Is there a gap in a qubit chain with the moves 0111 ↔ 1101 and 1011 ↔ 1110?

Each site of an infinite chain has the states |0⟩, |1⟩, and H = Σhᵢ, where hᵢ acts on 4 consecutive sites as P₁ + P₂ + (1/2)P₃, with orthogonal projectors on
P₁: 3|0111⟩ − 2|1101⟩
P₂: |1011⟩ − |1110⟩
P₃: the span of |0011⟩, |0100⟩, |1111⟩
Bound Δ, the infimum of the positive spectrum over all finite defects and domain walls between zero-energy states.

All bounds are rounded outwards (lower ones down, upper ones up). The percentage width comes from the printed bounds, as does the percentage after “at least”, which is rounded down.

The moves conserve the count N(1). Up to period 3, the repeating patterns on which no term acts are 0 and 01.

Upper bounds. H maps a finite defect in such patterns only to other shapes and positions of it, and any positive level among these is at least Δ (z is the Bloch phase per step, tried at ±1). A search of hundreds of defects for low levels gave these examples:
- …000 1111 000… and …000 11011 000… form a closed class, which travels in steps of 1. On it 26H = [[57,−12−13z⁻¹], [−12−13z,34]]. At z = 1 the lowest level is (91 − √3029)/52 ≤ 0.6917.
- …000 1 000… cannot move. On it H = 1/2.
- …0101 1 1010… only hops, in steps of 2. On it 26H = 52 − 25z − 25z⁻¹. At z = 1 this is 1/13.

On 5 sites, h₁+h₂ splits the strings on which it acts into connected classes:
00011 (and 6 more with this spectrum): 1/2
00111 01101: [[31,−12], [−12,8]]/26, characteristic polynomial 26x² − 39x + 4, eigenvalues (39 − √1105)/52, (39 + √1105)/52
01011 01110 11010: [[13,−13,0], [−13,31,−12], [0,−12,8]]/26, characteristic polynomial x(26x² − 52x + 17), eigenvalues 0, (26 − 3√26)/26, (26 + 3√26)/26
01111 11011 11110: [[31,−12,0], [−12,21,−13], [0,−13,26]]/26, characteristic polynomial 104x³ − 312x² + 260x − 47, eigenvalues 0.249, 1.10, 1.65
10110 11100: [[1,−1], [−1,1]]/2, eigenvalues 0, 1
10111 11101: [[31,−25], [−25,21]]/26, characteristic polynomial 26x² − 52x + 1, eigenvalues (26 − 5√26)/26, (26 + 5√26)/26
11111: 1

On 7 sites, h₁+h₂+h₃+h₄ has these lowest classes:
0010111 0011101 0110101: [[31,−25,0], [−25,52,−12], [0,−12,8]]/26, characteristic polynomial 676x³ − 2366x² + 1507x − 132, eigenvalues 0.104, 0.694, 2.70
0101011 0101110 0111010 1101010: [[13,−13,0,0], [−13,44,−25,0], [0,−25,39,−12], [0,0,−12,8]]/26, characteristic polynomial 676x⁴ − 2704x³ + 2625x² − 592x + 4, eigenvalues 0.00697, 0.315, 1.01, 2.67
0101100 0111000 1101000: [[13,−13,0], [−13,31,−12], [0,−12,21]]/26, characteristic polynomial 52x³ − 130x² + 78x − 9, eigenvalues 0.151, 0.690, 1.66
1001011 1001110 1011010 1110010: [[13,−13,0,0], [−13,44,−12,0], [0,−12,21,−13], [0,0,−13,13]]/26, characteristic polynomial 52x⁴ − 182x³ + 177x² − 47x + 2, eigenvalues 0.0523, 0.339, 1.06, 2.05
1010110 1011100 1110100: [[13,−13,0], [−13,44,−25], [0,−25,34]]/26, characteristic polynomial 104x³ − 364x² + 264x − 33, eigenvalues 0.158, 0.787, 2.56
1010111 1011101 1110101: [[31,−25,0], [−25,52,−25], [0,−25,21]]/26, characteristic polynomial 676x³ − 2704x² + 2105x − 52, eigenvalues 0.0255, 1.02, 2.96

Lower bounds. Let εₘ be the least nonzero level of m consecutive terms with open ends. Terms more than 3 apart commute, so their products are ≥ 0, and ‖h‖ ≤ 1. Squaring the block and adding its translates, as Knabe did, then gives Δ ≥ (mεₘ − 3²)/(m − 3), which no length below makes positive. More flexibly, a semidefinite program makes Σᵢⱼhᵢhⱼ/(m − |i − j|) − γΣhᵢ/m + Y⊗1 − 1⊗Y ≥ 0 on the block, where Y acts on the excited states of m − 1 terms, within each class of strings that they connect. Over all translates Y cancels and only distant products are missing, so H² ≥ γH and Δ ≥ γ.
m | largest matrix | εₘ ≥ | in the class of | unknowns in Y | γ | seconds
4 | 7 | 0.00697 | 0101011 | 79 | fails (≈ −0.023) | 0.05
5 | 10 | 0.0120 | 01010111 | 219 | 0.0769230 | 0.4
6 | 20 | 0.0109 | 010101011 | – | not run | 0.06
7 | 34 | 0.0141 | 0101010111 | – | not run | 0.1
8 | 52 | 0.0133 | 01010101011 | – | not run | 0.2
9 | 74 | 0.0153 | 010101010111 | – | not run | 0.7

What mattered at m = 5. Each version of that inequality is limited by a worst block state (uncertified), whose products at distance 0, 1, … add up to about the best γ, in units of its energy. With Y = 0 it has 53, ≈0, 4, 28, 15% of its energy on successive terms, whereas Y forces equal shares.
version | % of its energy in the leading parts of h | products by distance | γ
Y = 0 | P₃: 53, P₁: 28, P₂: 19 | 0.737, −0.022, −0.399, −0.751, ≈0 | none
no products beyond distance 3 | P₁: 44, P₃: 31, P₂: 25 | 0.8455, 0.0340, −0.6070, −0.2677 | 0.00474
full | P₁: 100 | 1.0000, ≈0, −0.9231, ≈0, ≈0 | 0.0769230

So 0.0769230 ≤ Δ ≤ 1/13, a width of under 0.001% of the upper bound. The level ε₉ ≤ 0.0154, with 2, 30, 13, 18, 9, 10, 7, 6, 5% of its energy on successive terms, lies at least 79% below Δ: the ends put it inside the bulk gap.